Ground-state energy of soft matter on a line with the soft-core repulsion 1/(1 + (r/3.2)¹²)

Identical classical particles lie on a line at mean density 1, with the pair energy v(r) = 1/(1 + (r/3.2)¹²). They may coincide. Bound e₀, the infimum of the energy per particle e over all periodic configurations, with any cell and any number of particles in it.

Bounds are rounded outwards (lower ones down, upper ones up). Unless stated otherwise, gaps come from the printed bounds.

Poisson summation gives, for any smooth and rapidly falling radial h,
e = [ĥ(0) − h(0)]/2 + ½ Σ n (v − h)(r) + ½ Σ m ĥ(k),
where n is the mean number of partners at distance r, m ≥ 0 is the Bragg intensity at |k| > 0 (1 for each reciprocal vector of a lattice), and transforms use exp(−2πik·x). The first term is Cohn and Kumar's bound if h ≤ v and ĥ ≥ 0. Numerically v̂(0) = 6.474, and v̂ dips to −1.1 at k = 0.22, so h = v isn't allowed. The evenly spaced crystal has its first Bragg shell at 1.000, and putting that at the dip would take (1.000/0.22) = 4.5 particles per site.

The best trial crystal from a wider scan, and four of its rivals, with each pair on a site costing v(0) = 1. Both v and e use the unrounded r, and e covers all shells, with the tail bounded.
crystal | per site | first three r (n) on other sites | v(r) | e, at most
evenly spaced | 4 | 4 (8), 8 (8), 12 (8) | 0.0643, 1.68×10⁻⁵, 1.29×10⁻⁷ | 1.75728
evenly spaced | 5 | 5 (10), 10 (10), 15 (10) | 0.00470, 1.15×10⁻⁶, 8.9×10⁻⁹ | 2.024
evenly spaced | 6 | 6 (12), 12 (12), 18 (12) | 0.000529, 1.29×10⁻⁷, 1.0×10⁻⁹ | 2.504
evenly spaced | 2 | 2 (4), 4 (4), 6 (4) | 0.996, 0.0643, 0.000529 | 2.623
evenly spaced | 1 | 1 (2), 2 (2), 3 (2) | 1.00, 0.996, 0.684 | 2.76
Thick alternating slabs of two crystals do better: evenly spaced with 5 per site (volume 0.84 per particle, e ≤ 2.18433) and evenly spaced with 4 per site (volume 1.01 per particle, e ≤ 1.72998). The lever rule gives them 1/17 and 16/17 of the particles, so e₀ ≤ 1.75671.

A certificate of degree 3. With x = 0.06πr² and y = πk²/0.06, the transform takes x, x², x³ times e⁻ˣ to 0.5 − y, 0.75 − 3y + y², 1.875 − 11.25y + 7.5y² − y³ times 0.06^(−1/2) e⁻ʸ. So
h = (0.9999 + 0.1879x + 0.2037x² − 0.07815x³) e⁻ˣ has
ĥ = 0.06^(−1/2) (1.10009375 + 0.0801875y − 0.382425y² + 0.07815y³) e⁻ʸ.
Interval arithmetic proves h ≤ v and ĥ ≥ 0. It's nearly tight at r = 0 (v = 1.000, h = 0.9999), r = 4.11 (v = 0.04728, h = 0.04724) and k = 0.24 (ĥ = 0.0015). With ĥ(0) = 4.4911 it gives e₀ ≥ 1.745.

Higher degrees, verified in the same way, with the best of five widths. Gaps are relative to the correlation energy, 1.480, by which the upper bound undercuts the 3.237 of uncorrelated particles. The shells (uncertified) are the first with a weight over 0.001 in the relaxed optimum, the cheapest n, m ≥ 0 that obey Poisson's formula to that degree. No configuration need have them.
degree | x/πr² | r (n) | k (m) | lower bound | gap | seconds (for that width)
3 | 0.06 | 0 (3.1), 4.11 (8.28) | 0.245 (2.02) | 1.7460 | 0.72% | 0.04
7 | 0.06 | 0 (3.1), 4.105 (8.21), 8.209 (8.21) | 0.244 (2), 0.487 (2) | 1.74934 | 0.50% | 0.07
15 | 0.08 | 0 (3.1), 4.105 (8.21), 8.21 (8.21) | 0.244 (2), 0.487 (2) | 1.74934 | 0.50% | 0.1
Degrees 27 and 41 gave no better verified bound. So 1.74934 ≤ e₀ ≤ 1.75671.

The gap, from unrounded values, shell by shell in the best trial state (within a slab, m is multiplied by its density):
crystal, per site | shell | n or m | share of gap
evenly spaced, 5 | r = 0 | 4 | under 0.1%
evenly spaced, 5 | r = 4.2 | 10 | 1.3%
evenly spaced, 5 | k = 0.238 | 2.38 | 0.1%
evenly spaced, 5 | k = 0.476 | 2.38 | 3.2%
evenly spaced, 4 | r = 0 | 3 | under 0.1%
evenly spaced, 4 | r = 4.04 | 8 | 13.4%
evenly spaced, 4 | k = 0.248 | 1.98 | 0.2%
evenly spaced, 4 | k = 0.495 | 1.98 | 18.0%
The density difference between the slabs, which is intensity near k = 0, supplies 57.7%. Farther shells supply 6.1%.

The last h also proves e₀ ≥ 2.24934ρ − 0.5 at every density ρ. If no two particles are closer than r₀, h ≤ v is only needed beyond it, and degree 41 gives e ≥ 1.75074 for r₀ = 0.05, e ≥ 1.75496 for r₀ = 0.1 and e ≥ 1.7717 for r₀ = 0.2. So no configuration that keeps all particles 0.2 apart can reach e₀.

The relaxed optimum ignores that particles are indivisible. Its shells, unrounded, give the count X in a random interval of length 4.1 the variance 0.02, but an integer with that mean has at least 0.09. Averaging (X − 4)(X − 5) ≥ 0 gives Yamada's condition Σ n γ(r) ≥ 12.8, where γ is the overlap of two such windows, which ends at r = 4.1. So h + λγ ≤ v adds 6.4λ to the bound. With λ ≈ 0.011 and a new h of degree 15, 1.74953 ≤ e₀ ≤ 1.75671, which closes 2.6% of the gap. The first shells move to r (n) = 0 (3.12), 4.079 (0.0079), 4.122 (8.24), 8.246 (8.24).